The order of the levels of a model metal cluster of 138 electrons with a lowered centre

In the continuum in three dimensions, H = −½∇² + V(r) in atomic units, with V(r) = −0.22/(1 + e^((r − 21)/0.8)) − 0.15e^(−0.01r²). The parameters are round model values. A level's label starts with its number of radial nodes plus one. In what order do the bound levels come, as 138 spin-½ particles fill them, and how short a proof does each step have?

Bounds are rounded outwards (lower ones down, upper ones up), and each staircase's heights away from the curve that it bounds, sometimes with an extra margin. Gaps between levels come from the printed numbers.

At a fixed energy ε, the reduced radial function obeys w″ = Qw, with Q = ℓ(ℓ + 1)/r² + 2(V − ε). By Sturm's theorem its zeros count the sector's levels below ε, and raising Q can only remove zeros. So a staircase above Q can prove that one level is below ε, and a staircase below Q that the next is above. The table lists consecutive levels from a validated integration, leaving out the deepest, with the running number of states. It then gives the gap to the next level, between the middles of their intervals and relative to the lower one's binding energy, a separating ε, and the fewest steps found for the two staircases, with at most 60 each and round radii.

level | E between | states | gap | ε | steps
3s | −0.17995 and −0.17994 | 42 | 1.9% | – | none found
2d | −0.17646 and −0.17645 | 52 | 4.4% | −0.171 | 23 + 20
1g | −0.16867 and −0.16866 | 70 | 12% | −0.163 | 11 + 11
3p | −0.14868 and −0.14867 | 76 | 2.1% | – | none found
2f | −0.14558 and −0.14557 | 90 | 1.6% | – | none found
1h | −0.14326 and −0.14325 | 112 | 18% | −0.13 | 8 + 5
1i | −0.11697 and −0.11696 | 138 | 2.1% | – | none found
4s | −0.11451 and −0.11450 | 140 | 0.87% | – | none found
3d | −0.11351 and −0.11350 | 150 | 1.1% | – | none found
2g | −0.11223 and −0.11222 | 168 | – | – | –
In this model the 138 particles close the 1i shell, at least 0.00245 below 4s.

Two of these pairs of staircases are written out below. On a step of height ±k², let a be k times its length. Then y = w′/w becomes k(y + k tanh a)/(k + y tanh a) for +k², and k(y − k tan a)/(k + y tan a) for −k². w starts at zero, and the last step adds a zero if it's entered with y < −k. A wall is an infinitely high step, which starts w at zero or ends the count. Each row gives the radius where a step ends, its height (proved in interval arithmetic), a, the new y and the zeros so far. The proof itself uses unrounded a and y.

For 2d < −0.171, Q = 6/r² + 0.342 − 0.44/(1 + e^(1.25(r − 21))) − 0.3e^(−0.01r²), and a staircase above Q must give at least two zeros:
r | height | a | y | zeros
1.55 | wall | – | ∞ | 0
2.45 | 2.107 | 1.306 | 1.681 | 0
3.1 | 0.62 | 0.5118 | 1.023 | 0
3.7 | 0.254 | 0.3024 | 0.7337 | 0
4.2 | 0.079 | 0.1405 | 0.5665 | 0
4.7 | −0.009 | 0.04743 | 0.4379 | 0
5.2 | −0.066 | 0.1285 | 0.3317 | 0
5.7 | −0.105 | 0.1620 | 0.2388 | 0
6.2 | −0.13 | 0.1803 | 0.1544 | 0
6.8 | −0.146 | 0.2293 | 0.05962 | 0
9 | −0.157 | 0.8717 | −0.3492 | 0
10.5 | −0.143 | 0.5672 | −1.433 | 0
14 | −0.109 | 1.156 | 0.2467 | 1
15.5 | −0.099 | 0.4720 | 0.06147 | 1
16.5 | −0.094 | 0.3066 | −0.03346 | 1
17.5 | −0.086 | 0.2933 | −0.1264 | 1
18.5 | −0.071 | 0.2665 | −0.2287 | 1
19 | −0.056 | 0.1183 | −0.2902 | 1
19.5 | −0.03 | 0.08660 | −0.3572 | 1
20 | 0.01 | 0.05000 | −0.4286 | 1
20.5 | 0.066 | 0.1285 | −0.5031 | 1
21.5 | 0.199 | 0.4461 | −0.5992 | 1
∞ | 0.35 | – | k ≈ 0.5916 | 2

For 1g > −0.171, Q = 20/r² + 0.342 − 0.44/(1 + e^(1.25(r − 21))) − 0.3e^(−0.01r²), and a staircase below Q must give no zeros:
r | height | a | y | zeros
5.5 | 0.3414 | 3.214 | 0.5862 | 0
6.7 | 0.156 | 0.4740 | 0.4595 | 0
7.6 | 0.0798 | 0.2542 | 0.3771 | 0
8.4 | 0.0373 | 0.1545 | 0.3130 | 0
9.2 | 0.0096 | 0.07838 | 0.2566 | 0
10 | −0.0084 | 0.07332 | 0.2072 | 0
11 | −0.0222 | 0.1490 | 0.1529 | 0
12 | −0.0302 | 0.1738 | 0.1060 | 0
13 | −0.035 | 0.1871 | 0.06379 | 0
14 | −0.0382 | 0.1954 | 0.02357 | 0
15 | −0.0405 | 0.2012 | −0.01708 | 0
18.5 | −0.0428 | 0.7241 | −0.2158 | 0
19 | −0.0309 | 0.08789 | −0.2593 | 0
19.5 | −0.0174 | 0.06595 | −0.3080 | 0
20 | 0.0064 | 0.04000 | −0.3603 | 0
20.5 | 0.0444 | 0.1054 | −0.4121 | 0
21 | 0.0985 | 0.1569 | −0.4566 | 0
22 | 0.1637 | 0.4046 | −0.5317 | 0
29.5 | 0.2829 | 3.989 | −0.1264 | 0
∞ | 0.3419 | – | k ≈ 0.5847 | 0

For 1g < −0.163, Q = 20/r² + 0.326 − 0.44/(1 + e^(1.25(r − 21))) − 0.3e^(−0.01r²), and a staircase above Q must give at least one zero:
r | height | a | y | zeros
5.4 | wall | – | ∞ | 0
7.5 | 0.3478 | 1.238 | 0.6979 | 0
9.1 | 0.0707 | 0.4254 | 0.3918 | 0
10.5 | −0.0035 | 0.08283 | 0.2496 | 0
12 | −0.0322 | 0.2692 | 0.1446 | 0
14 | −0.0461 | 0.4294 | 0.03539 | 0
18 | −0.0539 | 0.9287 | −0.2285 | 0
19 | −0.0333 | 0.1825 | −0.3409 | 0
20 | 0.0285 | 0.1688 | −0.4721 | 0
21 | 0.1478 | 0.3844 | −0.6023 | 0
∞ | 0.3548 | – | k ≈ 0.5957 | 1

For 3p > −0.163, Q = 2/r² + 0.326 − 0.44/(1 + e^(1.25(r − 21))) − 0.3e^(−0.01r²), and a staircase below Q must give at most two zeros:
r | height | a | y | zeros
1.5 | 0.481 | 1.040 | 0.8914 | 0
2.35 | −0.036 | 0.1613 | 0.4877 | 0
3.3 | −0.2 | 0.4249 | 0.1911 | 0
8.8 | −0.27 | 2.858 | 0.3838 | 1
10.5 | −0.227 | 0.8100 | −0.06319 | 1
15 | −0.196 | 1.992 | 0.7011 | 2
17.5 | −0.137 | 0.9253 | 0.05963 | 2
19.5 | −0.117 | 0.6841 | −0.1920 | 2
20.5 | −0.057 | 0.2387 | −0.3110 | 2
21.5 | 0.039 | 0.1975 | −0.3932 | 2
∞ | 0.173 | – | k ≈ 0.4159 | 2